Weighted cluster bounds for the infinite-U Hubbard model on the chain of edge-sharing hexagons at n = 7/8

Spin-½ electrons move on an infinite one-dimensional lattice with sites A, B, C and D in each cell, and the operators c are projected so that no site is doubly occupied. Each cell's bonds, with the far end's cell offset in brackets, are of two types:
  α (legs): A–B, C–D, B–A(1), D–C(1)
  β (rungs): A–C
Coordination numbers are 3 for A and C, and 2 for B and D.

  H = −Σ_bonds t T_ij,

with T_ij = Σ_σ (c†_iσ c_jσ + h.c.) and n_i = n_i↑ + n_i↓. Here t = 1. There are n = 7/8 electrons per site, or 7/2 per cell, and e is the ground-state energy per site. How well do clusters of 2 to 10 sites bound e from below?

Bounds are rounded outwards (lower ones down, upper ones up), and levels are rounded down unless marked “about”; a tiny safety margin can shift even round values. Unless stated otherwise, gaps and percentages come from the printed numbers.

Single bonds. Sharing each site's terms equally among its bonds writes H − μ Σ n_i, with μ = 2.5, as a sum of two-site operators h.
  α, 4 per cell (1 = A, 2 = B): h = −T_12 − (5/6) n_1 − 1.25 n_2. With N = 0 to 2 electrons the lowest levels are 0, −25/24 − (1/24)√601 ≥ −2.0632 and −25/12.
  β, 1 per cell (1 = A, 2 = C): h = −T_12 − (5/6)(n_1 + n_2). The levels are 0, −11/6 and −5/3.
A cell has ⟨Σ n_i⟩ = 3.5, so e ≥ [4 × (−2.0834) − 1.8334 + 2.5 × 3.5]/4 ≥ −0.3543.

Upper bounds come from trial states. Uncorrelated sites, filled at random, have energy 0. A Fermi sea with one fixed spin direction on each site (a net spin of 0.44 per site) gives e ≤ −0.2961. Matrix-product states of bond dimension 16 and 100 give e ≤ −0.2961 and −0.2963. A gap is the distance from a lower bound to −0.2963, relative to the energy 0.2963 gained over the uncorrelated sites.

Anderson's clusters. Averaging a ground state over the lattice's symmetries keeps its energy and gives equivalent terms equal means. The equivalent sites are A ~ C and B ~ D. So if a cluster operator h has the same total coefficient, for each type of term, as one cell of H − μ Σ n_i, then 4e − 3.5μ = ⟨h⟩, which is at least the lowest level λ of h over all sectors of particle number and Sᶻ. Each bound has its own best μ, and a cluster's means refer to a mixture of the lowest states of h with the right density. The table gives the lower bound on e when each total is shared equally, and when the shares are optimized. Sites are named by position, so B1 is site B of cell 1.
row | sites | shape | bonds | largest sector | equal weights | optimized | gap | seconds
(a) | A0 B0 C0 | path | 1α 1β | 6 | −0.3751 | −0.3202 | 8.1% | <0.1
(b) | A0 B0 C0 D0 | path | 2α 1β | 12 | −0.3202 | −0.3202 | 8.1% | <0.1
(c) | B0 A1 B1 C1 | star | 2α 1β | 12 | −0.3751 | −0.3202 | 8.1% | <0.1
(d) | A0 B0 C0 D0 A1 | path | 3α 1β | 30 | −0.3443 | −0.3202 | 8.1% | <0.1
(e) | A0 B0 A1 B1 C1 | tree | 3α 1β | 30 | −0.3698 | −0.3202 | 8.1% | <0.1
(f) | A0 B0 C0 D0 A1 C1 | 6-ring | 4α 2β | 90 | −0.3202 | −0.3202 | 8.1% | <0.1
(g) | A0 B0 A1 B1 C1 A2 | tree | 4α 1β | 90 | −0.3776 | −0.3202 | 8.1% | <0.1
(h) | A0 B0 C0 D0 A1 B1 C1 | 6-ring, one dangling site | 5α 2β | 210 | −0.3341 | −0.3202 | 8.1% | 0.2
(i) | A0 B0 D0 A1 B1 C1 D1 | tree | 5α 1β | 210 | −0.3645 | −0.3202 | 8.1% | 0.2
(j) | A0 B0 C0 D0 A1 B1 C1 D1 | 6-ring, two dangling sites | 6α 2β | 560 | −0.3394 | −0.3202 | 8.1% | 0.3
(k) | A0 B0 C0 D0 A1 B1 C1 D1 A2 | 6-ring, three dangling sites | 7α 2β | 1680 | −0.3410 | −0.3133 | 5.7% | 2
(l) | B0 D0 A1 B1 C1 D1 A2 B2 C2 | 6-ring, three dangling sites | 7α 2β | 1680 | −0.3311 | −0.3153 | 6.4% | 2
(m) | A0 B0 C0 D0 A1 B1 C1 D1 A2 C2 | two 6-rings | 8α 3β | 4200 | −0.3181 | −0.3081 | 4.0% | 2
(n) | B0 D0 A1 B1 C1 D1 A2 B2 C2 D2 | 6-ring, four dangling sites | 8α 2β | 4200 | −0.3249 | −0.3116 | 5.2% | 3
With equal weights (d), (e), (g), (h), (i), (j), (k), (l) and (n) each lose to some smaller cluster. Optimized, (k) with 9 sites beats every equal-weight row.

Number the sites as listed, from 1. Row (a) has bonds α 12, β 13. Its optimized weights, at μ = 2.56, round to
  h = −4 T_12 − T_13 − 4.12 n_1 − n_3 − 5.12 n_2.
With 0, 1, 2, … electrons the lowest levels are about 0.00, −8.71, −10.242, −10.240. The proved minimum gives e ≥ [−10.2420 + 2.56 × 3.5]/4 = −0.3205. A separate certificate, not shown, has less rounded coefficients, and its own minimum over all particle numbers gives −0.3202.

Row (g) has bonds α 12 23 34 46, β 35. Its optimized weights, at μ = 2.56, round to
  h = −2.7(T_12 + T_46)/2 − 1.3(T_23 + T_34)/2 − T_35 − 2.11(n_1 + n_6)/2 − 2.01 n_3 − n_5 − 5.12(n_2 + n_4)/2.
The levels are about 0.00, −3.81, −7.17, −9.46, −10.00, −10.241, −10.240. The proved minimum gives e ≥ [−10.2410 + 2.56 × 3.5]/4 ≥ −0.3203. A separate certificate with less rounded coefficients gives −0.3202.

Row (k) has bonds α 12 25 34 47 56 69 78, β 13 57. In its certificate, at μ = 2.13, h is the sum over rows of the coefficient times the average of the operators.
operators | equal share | mean at equal shares (uncertified) | optimized coefficient, rounded
T_ij on α bonds, total −4:
  T_12 | 1/7 | 0.23 | −0.59
  T_25 | 1/7 | 0.36 | −0.74
  T_34 | 1/7 | 0.23 | −0.46
  T_47 | 1/7 | 0.34 | −0.61
  T_56 | 1/7 | 0.30 | −0.77
  T_69 | 1/7 | 0.09 | −0.51
  T_78 | 1/7 | 0.21 | −0.32
T_ij on β bonds, total −1:
  T_13 | 1/2 | 0.22 | −0.3
  T_57 | 1/2 | 0.50 | −0.7
n_i on A and C, total −4.26:
  n_1 | 1/5 | 0.89 | −0.6
  n_3 | 1/5 | 0.89 | −0.5
  n_5 | 1/5 | 0.73 | −1.67
  n_7 | 1/5 | 0.75 | −1.23
  n_9 | 1/5 | 0.98 | −0.26
n_i on B and D, total −4.26:
  n_2 | 1/4 | 0.87 | −1.46
  n_4 | 1/4 | 0.88 | −1.15
  n_6 | 1/4 | 0.92 | −1.4
  n_8 | 1/4 | 0.95 | −0.25
The levels are about 0.00, −2.88, −4.86, −6.47, −7.60, −8.26, −8.58, −8.708, −8.708, −8.52. The proved minimum gives e ≥ [−8.7083 + 2.13 × 3.5]/4 ≥ −0.3134. A separate certificate with less rounded coefficients gives −0.3133. Equal weights let ⟨T_57⟩ exceed ⟨T_13⟩ by 0.28, and the optimum brings both to about 0.30.

Reweighting (k) gains 0.0277, or 62% of its gap at equal weights. By the unrounded bounds of separate runs, reweighting only n_i gives 98% of that gain and only T_ij gives 79%.

The gap 0.0170 of (k) splits among the terms of H by the difference of their uncertified means:
term | coefficient per site | mean in the bound | in the best trial state | part of the gap
T_ij on α bonds | −1 | 0.23854 | 0.22127 | 0.0173
T_ij on β bonds | −0.25 | 0.29902 | 0.30035 | −0.0003

Result: −0.3081 ≤ e ≤ −0.2963, a gap of 4.0%. The lower bound comes from row (m), by a separate certificate that is not shown.